Seven quantum particles joined as a network of 12 bonds: bounds from springs

Seven distinguishable particles of mass 1 move in the three-dimensional continuum at zero total momentum. They are bonded along 12, 14, 15, 16, 23, 24, 25, 27, 34, 35, 45, 56, and H = Σpᵢ²/2mᵢ + Σ_bonds v(r), with ħ = 1. Bound the ground-state energy E for v = −1/r and v = r.

Bounds are rounded outwards (lower ones down, upper ones up), and the constants in their formulas in the safe direction. Percentages come from the printed numbers.

If the kinetic energy is at least Σap², with each p conjugate to its bond, then E is at least the sum of the lowest levels e(a) of ap² + v. The naive split divides each particle's 1/2m equally among its bonds. Any springs kr²/2 on the bonds give a split that wastes nothing: if their ground state has ⟨r²⟩ = (3/2)D on a bond, then a = kD²/2 and p = Σₗ⟨rₗ·r⟩pₗ/⟨r²⟩ (optimized Hall–Post). In the tables D, a and e are rounded down in turn, and sums count each bond of a row. For k = 1 the normal modes' z = ω² solve z⁶ − 24z⁵ + 228z⁴ − 1082z³ + 2651z² − 3090z + 1295 = 0, and are 0.925, 1.93, 3.74, 5.29, 5.87, 6.24, so Σω = ΣD ≈ 11.51.
bonds | naive a | D | a
12 | 1/8 + 1/10 = 9/40 | 0.90038 | 0.40534
14 | 1/8 + 1/8 = 1/4 | 0.92080 | 0.42393
15 | 1/8 + 1/10 = 9/40 | 0.86444 | 0.37362
16 | 1/8 + 1/4 = 3/8 | 1.06317 | 0.56516
23 | 1/10 + 1/6 = 4/15 | 0.93919 | 0.44103
24 | 1/10 + 1/8 = 9/40 | 0.87523 | 0.38301
25 | 1/10 + 1/10 = 1/5 | 0.84733 | 0.35898
27 | 1/10 + 1/2 = 3/5 | 1.28732 | 0.82859
34 | 1/6 + 1/8 = 7/24 | 0.95815 | 0.45902
35 | 1/6 + 1/10 = 4/15 | 0.93754 | 0.43949
45 | 1/8 + 1/10 = 9/40 | 0.86755 | 0.37632
56 | 1/10 + 1/4 = 7/20 | 1.04567 | 0.54671

For v = −1/r, scaling gives e(a) = −0.25/a. The best springs obey k ∝ 1/D^(3/2), solved by iteration (0.06 s) and rounded.
bond | naive e | e at k = 1 | tuned k | D | a | e
12 | −1.1112 | −0.6168 | 0.88 | 0.9782 | 0.4210 | −0.5939
14 | −1.0000 | −0.5898 | 0.87 | 0.9877 | 0.4243 | −0.5893
15 | −1.1112 | −0.6692 | 0.94 | 0.9385 | 0.4139 | −0.6041
16 | −0.6667 | −0.4424 | 0.52 | 1.3939 | 0.5051 | −0.4950
23 | −0.9375 | −0.5669 | 0.81 | 1.0378 | 0.4361 | −0.5733
24 | −1.1112 | −0.6528 | 0.95 | 0.9297 | 0.4105 | −0.6091
25 | −1.2500 | −0.6965 | 1 | 0.9002 | 0.4051 | −0.6172
27 | −0.4167 | −0.3018 | 0.17 | 2.9224 | 0.7259 | −0.3445
34 | −0.8572 | −0.5447 | 0.8 | 1.0470 | 0.4384 | −0.5703
35 | −0.9375 | −0.5689 | 0.82 | 1.0242 | 0.4300 | −0.5814
45 | −1.1112 | −0.6644 | 0.98 | 0.9103 | 0.4060 | −0.6158
56 | −0.7143 | −0.4573 | 0.54 | 1.3603 | 0.4996 | −0.5005
Summing over bonds gives E ≥ −11.2247 (naive), −6.7715 (k = 1) and −6.6944 (tuned k). Parabolas α + 0.165 kr²/2 that touch v lie above it, so envelope theory gives Σα + (3/2)Σω ≤ −8.9164 + 14.6289 × √0.165, and E ≤ −2.9741. A Gaussian with variances sD has ⟨H⟩ ≤ 3.6573/s − 9.1157/√s, so E ≤ −5.6801 at s = 0.644. Write it as exp(−ρ²/4s). Any function of this hyperradius ρ sees at most −0.81274∇² − 37.036/ρ in 18 dimensions, the operator that reproduces those terms, so E ≤ −5.8398.
Thus −6.6944 ≤ E ≤ −5.8398. Relative to the best upper bound, the three splits fall short by 92%, 16% and 15%, and the envelope misses by 49%. Tuning the springs closes 8% of the gap left at k = 1.

For v = r, scaling gives e(a) ≥ 2.3381 a^(1/3). The best springs obey k ∝ 1/√D, solved by iteration (0.06 s) and rounded.
bond | naive e | e at k = 1 | tuned k | D | a | e
12 | 1.422 | 1.73035 | 0.97 | 0.91855 | 0.40921 | 1.73584
14 | 1.472 | 1.75641 | 0.96 | 0.93836 | 0.42264 | 1.75463
15 | 1.422 | 1.68399 | 0.99 | 0.88132 | 0.38447 | 1.70013
16 | 1.686 | 1.93309 | 0.88 | 1.12231 | 0.55421 | 1.92053
23 | 1.504 | 1.77972 | 0.94 | 0.96514 | 0.43780 | 1.77536
24 | 1.422 | 1.69798 | 0.98 | 0.89054 | 0.38860 | 1.70620
25 | 1.367 | 1.66170 | 1 | 0.86044 | 0.37017 | 1.67879
27 | 1.972 | 2.19605 | 0.77 | 1.45356 | 0.81344 | 2.18258
34 | 1.550 | 1.80360 | 0.94 | 0.98253 | 0.45372 | 1.79663
35 | 1.504 | 1.77764 | 0.95 | 0.95992 | 0.43768 | 1.77520
45 | 1.422 | 1.68803 | 0.99 | 0.87978 | 0.38313 | 1.69815
56 | 1.647 | 1.91182 | 0.88 | 1.10297 | 0.53527 | 1.89839
Summing over bonds gives E ≥ 18.390 (naive), 21.62038 (k = 1) and 21.62243 (tuned k). Parabolas α + 0.843 kr²/2 that touch v lie above it, so envelope theory gives Σα + (3/2)Σω ≤ 7.631 + 16.634 × √0.843, and E ≤ 22.904. A Gaussian with variances sD has ⟨H⟩ ≤ 4.1583/s + 19.060 √s, so E ≤ 21.685 at s = 0.575. Functions of its hyperradius see at most −0.92407∇² + 4.5553 ρ in 18 dimensions, so E ≤ 21.672.
Thus 21.62243 ≤ E ≤ 21.672. Relative to the best upper bound, the three splits fall short by 15%, 0.24% and 0.23%, and the envelope misses by 5.7%. Tuning the springs closes 4% of the gap left at k = 1.